Building the Kantorovich potential of three electrons on 6 sites of a body-centred cubic lattice

A finite lattice model has three electrons, at most one per site. With coordinates in units of 1/√3, the sites are A (1,1,0), B (0,0,1), C (0,2,1), D (2,2,1), E (1,1,2), F (1,3,2). The screened pair energy 100 exp(−r/3)/r is rounded to w = 72, 59, 36, 28 at squared distances r² = 1, 4/3, 8/3, 11/3. The mean occupations are ρ = A 0.6, B 0.35, C 0.55, D 0.55, E 0.35, F 0.6. A plan is a mixture of configurations (lists of occupied sites) with these means, and V is the least mean repulsion of any plan. No quantum state with these occupations has less.

The pair energies are
   B  C  D  E  F
A 72 72 72 59 36
B    59 36 72 28
C       59 72 72
D          72 72
E             59

Given any potential u on the sites, call a configuration's repulsion minus its sum of u its net energy. If c is the lowest of the 20 net energies, averaging gives V ≥ c + Σ u_i ρ_i. Start from the Hartree potential Σ_{j≠i} w_ij ρ_j, rounded: u = A 147, B 137, C 165, D 157, E 175, F 131. The lowest is BCD, with c = 154 − 137 − 165 − 157 = −305, so V ≥ −305 + 453.1 = 148.1.

If every lowest configuration has at most k electrons in a set S, but ρ(S) > k, raising u on S by δ gains δ(ρ(S) − k), until a fuller configuration ties. Each step scans many sets for an S with a large gain. It lists the configurations that are lowest, then one that ties with them soonest and its present net energy.
1. S = ACDF has ρ = 2.3 but gets 2 from BCD. ACD has 3 there, at 203 − 147 − 165 − 157 = −266, so δ = 39. Now u = (186, 137, 204, 196, 175, 170), c = −383, V ≥ 159.8.
2. S = DEF has ρ = 1.5 but gets 1 from ACD, BCD. AEF has 2 there, at 154 − 186 − 175 − 170 = −377, so δ = 6. Now u = (186, 137, 204, 202, 181, 176), c = −389, V ≥ 162.8.
3. S = DF has ρ = 1.15 but gets 1 from ACD, AEF, BCD. ADF has 2 there, at 180 − 186 − 202 − 176 = −384, so δ = 5. Now u = (186, 137, 204, 207, 181, 181), c = −394, V ≥ 163.55.
4. S = CF has ρ = 1.15 but gets 1 from ACD, ADF, AEF, BCD. ACF has 2 there, at 180 − 186 − 204 − 181 = −391, so δ = 3. Now u = (186, 137, 207, 207, 181, 184), c = −397, V ≥ 164.
5. S = CDEF has ρ = 2.05 but gets 2 from ACD, ACF, ADF, AEF, BCD. CDF has 3 there, at 203 − 207 − 207 − 184 = −395, so δ = 2. Now u = (186, 137, 209, 209, 183, 186), c = −401, V ≥ 164.1.

The lowest configurations can now be mixed into ρ, and such a plan attains the bound:
probability | configuration | repulsion | sum of u
0.35 | AEF | 59 + 36 + 59 = 154 | 555
0.35 | BCD | 59 + 36 + 59 = 154 | 555
0.1 | ACF | 72 + 36 + 72 = 180 | 581
0.1 | ADF | 72 + 36 + 72 = 180 | 581
0.05 | ACD | 72 + 72 + 59 = 203 | 604
0.05 | CDF | 59 + 72 + 72 = 203 | 604
Hence V = 0.35·154 + 0.35·154 + 0.1·180 + 0.1·180 + 0.05·203 + 0.05·203 = 164.1, which is 62.36 below the mean field, Σ_{i<j} w_ij ρ_i ρ_j ≈ 226.46. Relative to that 62.36, the gap was 26% initially, 6.9% after step 1, 0.88% after step 3 and 0.16% after step 4.

Since c doesn't depend on ρ, the same u is a tangent bound for every other density:
charge moved | tangent bound | exact | an optimal plan
0.1 from B to A | 164.1 + 0.1·49 = 169 | 169 | 0.35 AEF + 0.25 BCD + 0.15 ACD + 0.1 ACF + 0.1 ADF + 0.05 CDF
0.2 from A to F | 164.1 + 0.2·0 = 164.1 | 166 | 0.35 AEF + 0.25 CDF + 0.2 BCD + 0.1 BDF + 0.05 ACF + 0.05 BCF
0.35 from C to D | 164.1 + 0.35·0 = 164.1 | 170.45 | 0.3 ADF + 0.2 ADE + 0.2 BDF + 0.15 BCD + 0.1 AEF + 0.05 CDE
0.55 from C to B | 164.1 − 0.55·72 = 124.5 | 155.4 | 0.35 ABF + 0.25 BDE + 0.15 ABD + 0.15 BDF + 0.1 AEF